A particle in a convex heptagon

The vertices are A(3, 0), B(7, 1), C(10, 3), D(9, 7), E(4, 7), F(0, 5) and G(0, 2). Bound the lowest eigenvalue λ of the continuum −∇² with hard walls.

Bounds are rounded outwards (lower ones down, upper ones up), and mean energies are rounded up. Gaps and errors come from the printed bounds.

Each side has a linear function d that vanishes on it, and a point's distance from it is d/|∇d|.

side | function | length | value at (5, 4) | length/distance
AB | d₁ = 4y + 3 − x | √17 | 14 | 17/14
BC | d₂ = 3y + 11 − 2x | √13 | 13 | 1
CD | d₃ = 43 − 4x − y | √17 | 19 | 17/19
DE | d₄ = 7 − y | 5 | 3 | 5/3
EF | d₅ = x + 10 − 2y | 2√5 | 7 | 10/7
FG | d₆ = x | 3 | 5 | 3/5
GA | d₇ = 2x + 3y − 6 | √13 | 16 | 13/16

The area is S = 53, the perimeter P = 27.929, and the last column adds up to Q = 7.6168. As d₁ + 2d₄ + d₅ = 27, the inradius is R ≤ 27/(√17 + 2 + √5) ≤ 3.230. With j = 2.4048255… the first zero of J₀, the classical inequalities for convex regions give:

name | inequality | bound
Hersch | λ ≥ (π/2R)² | 0.2365
Makai | λ ≥ (πP/4S)² | 0.1712
Faber–Krahn | λ ≥ πj²/S | 0.3428
Pólya–Szegő | λ ≤ j²Q/2S | 0.4156
Pólya | λ ≤ (πP/2S)² | 0.6852

Next, |∇ψ|² = (1/10)(∂xψ − 3∂yψ)² + (1/10)(3∂xψ + ∂yψ)². The longest chords in these directions are (27/13)×(1, −3) (between E and (79/13, 10/13)) and (41/13)×(3, 1) (between G and (123/13, 67/13)). On a chord t×v, the squared derivative along v costs at least π²/t², so λ ≥ π²(169/7290 + 169/16810) ≥ 0.3280.

Barta's bound is the infimum of −∇²φ/φ for a positive φ. With φ = d₁^0.7 d₂^0.3 d₃^0.9 d₄^0.5 d₅^0.5 d₆^0.8 d₇^0.4 that ratio is

3.57/d₁² + 2.73/d₂² + 1.53/d₃² + 0.25/d₄² + 1.25/d₅² + 0.16/d₆² + 3.12/d₇² − 5.88/(d₁d₂) + 2.8/(d₁d₄) + 6.3/(d₁d₅) + 1.12/(d₁d₆) − 5.6/(d₁d₇) − 2.7/(d₂d₃) + 0.9/(d₂d₄) + 2.4/(d₂d₅) + 0.96/(d₂d₆) − 1.2/(d₂d₇) − 0.9/(d₃d₄) + 1.8/(d₃d₅) + 5.76/(d₃d₆) + 7.92/(d₃d₇) − 1/(d₄d₅) + 1.2/(d₄d₇) − 0.8/(d₅d₆) + 1.6/(d₅d₇) − 1.28/(d₆d₇).

Exact Bernstein coefficients on 13 triangles show it to be at least 0.281. At (4.7, 3.5), where d = (12.3, 12.1, 20.7, 3.5, 7.7, 4.7, 13.9), it is 0.2818. This bound is below Faber–Krahn's.

Crouzeix–Raviart elements prove λ₂ ≥ 0.752, so Temple's bound is mean − variance/(0.752 − mean). The trial states are d₁d₂d₃d₄d₅d₆d₇ times a polynomial. The mean energy and variance below belong to the polynomial that is best for Temple, and Rayleigh's upper bound has its own.

degree | terms | mean | variance | Temple | Rayleigh | gap/Rayleigh | time
0 | 1 | 0.4255 | 0.12324 | 0.0480 | 0.4255 | 89% | 10 ms
1 | 3 | 0.4189 | 0.1223 | 0.0517 | 0.4159 | 88% | 10 ms
2 | 6 | 0.4000 | 0.10543 | 0.1004 | 0.3925 | 74% | 20 ms
4 | 15 | 0.3974 | 0.0787 | 0.1754 | 0.3860 | 55% | 30 ms
6 | 28 | 0.4033 | 0.0608 | 0.2289 | 0.3843 | 40% | 40 ms
8 | 45 | 0.4126 | 0.05261 | 0.2575 | 0.38362 | 33% | 70 ms

Lehmann–Goerisch with 866 quintic finite-element functions gives 0.3829707 ≤ λ ≤ 0.3829714. Measured from the latter, Temple's error at degree 8 is about 190 times Rayleigh's. At B, with 160.3°, ψ grows as r^1.12, but these polynomials as r².